Quantum free energy of a cubic–quartic well at T = 1/2

With ħ and Boltzmann's constant 1, H = p²/2 + V on the whole line, and V = x⁴ − 2x³ + (5/4)x². Bound F = −T ln Z, where Z = tr e^(−H/T).

Bounds are rounded outwards (lower ones down, upper ones up), and the gaps between them come from the printed numbers, unless stated otherwise.

Take a Gaussian state centred at 3/7 with variances 2/7 in x and 26/27 in p. By Wick, ⟨x⁴⟩ ≈ 0.5935, ⟨x³⟩ ≈ 0.44606 and ⟨x²⟩ ≈ 0.46939, so ⟨H⟩ ≈ 0.4815 + 0.5935 − 0.8921 + 0.5867 ≈ 0.7696. The variances' product is (n + ½)² = 52/189, and that Bose occupation n gives the entropy S = (n + 1)ln(n + 1) − n ln n ≈ 0.1158. Any state has ⟨H⟩ − TS ≥ F (Gibbs–Bogoliubov), so F ≤ 0.7117.

Oscillator states |n⟩ of frequency 9/5 about 2/5 have ⟨H⟩ ≈ 0.46296n² + 1.2574n + 0.72630, whose lowest values are 0.726, 2.447, 5.093, 8.665, 13.163. By Peierls's inequality their Boltzmann factors sum to at most Z, so all those with n ≤ 39 together give F ≤ 0.7105.

From below, V = (3/4)x² − (1/2)x − 1/16 + P with P = (x² − x − 1/4)² ≥ 0. Dropping P lowers every level, and leaves a harmonic well with floor −7/48 at 1/3 and ω² = 3/2. The floor plus T ln(2 sinh(ω/2T)), about −0.145833 + 0.567225, gives F ≥ 0.4213.

Golden–Thompson, tr e^(A+B) ≤ tr e^A e^B, puts F above its classical value: Z ≤ √(T/2π) ∫e^(−V/T). The first factor is 0.2821, and interval arithmetic puts the integral at most 1.3974, so F ≥ 0.4654. Keeping ω²(x − 2/5)²/2 with the kinetic energy, for ω = 8/5, Mehler's kernel gives Z ≤ √(ω/(2π sinh(ω/T))) ∫exp((κ(x − 2/5)² − V)/T) with κ = ω²/2 − Tω tanh(ω/2T) ≈ 0.5427. The first factor is 0.1442, and with κ unrounded the integral is at most 1.9811, so F ≥ 0.6264.

Jensen's inequality for paths about their centroid (Feynman–Hibbs) smears V with variance 1/(12T) = 1/6 into x⁴ − 2x³ + (9/4)x² − x + 7/24. The same formula then bounds Z from below, with an integral of at least 0.8296, so F ≤ 0.7262. Binding paths to their centroid with frequency ω = 7/4 (Feynman–Kleinert) cuts the variance to v = (T/ω²)(u coth u − 1) ≈ 0.140242, where u = ω/2T, and adds T ln(sinh u/u) − ω²v/2 ≈ 0.0185. The potential is then about x⁴ − 2x³ + 2.091x² − 0.8415x + 0.2528. Unrounded, it gives an integral of at least 0.87508, so F ≤ 0.6995.

Another split, picked for its gap in a larger basis, is V = (13/4)x² − 3x − 9/4 + P with P = (x² − x − 3/2)². Now keep P, and let Π project on the harmonic well's lowest states. The levels of ΠHΠ bound F from above. Replacing P by the smaller PΠ(ΠPΠ)⁻¹ΠP (Bazley–Fox) bounds it from below, and changes only finitely many harmonic levels, so the rest sum exactly. Gaps are relative to the estimated mean energy above V's minimum, Δ ≈ 0.769.
states | F ≥ | F ≤ | gap/Δ | time
2 | 0.651 | 0.799 | 19% | <0.01 s
4 | 0.6872 | 0.6907 | 0.46% | <0.01 s
6 | 0.68792 | 0.68883 | 0.12% | <0.01 s
8 | 0.687999 | 0.688100 | 0.013% | <0.01 s
12 | 0.6880187 | 0.6880209 | 0.00029% | <0.01 s
16 | 0.6880189 | 0.6880190 | 1.3×10⁻⁵% | <0.01 s
With 8 states the first levels lie in [0.7071, 0.7072], [2.3354, 2.3359], [4.569, 4.572], [7.144, 7.155], [9.97, 10.12]. With the first split, 12 states would leave an unrounded gap of 0.037% of Δ.

These are the bounds on F over a range of temperatures, with each simple method's parameters chosen anew.
T | harmonic: F ≥ | classical: F ≥ | Mehler: F ≥ | 16 states | Gaussian: F ≤ | Peierls: F ≤ | Hibbs: F ≤ | Kleinert: F ≤
2 | −0.869 | −0.399 | −0.318 | [−0.283, −0.282] | −0.179 | −0.212 | −0.279 | −0.280
1 | 0.145 | 0.348 | 0.461 | [0.509, 0.510] | 0.555 | 0.548 | 0.520 | 0.515
1/2 | 0.421 | 0.465 | 0.626 | [0.688, 0.689] | 0.712 | 0.711 | 0.727 | 0.700
1/4 | 0.464 | 0.393 | 0.619 | [0.706, 0.707] | 0.726 | 0.727 | 0.883 | 0.724
1/8 | 0.468 | 0.287 | 0.586 | [0.707, 0.708] | 0.726 | 0.726 | 1.675 | 0.725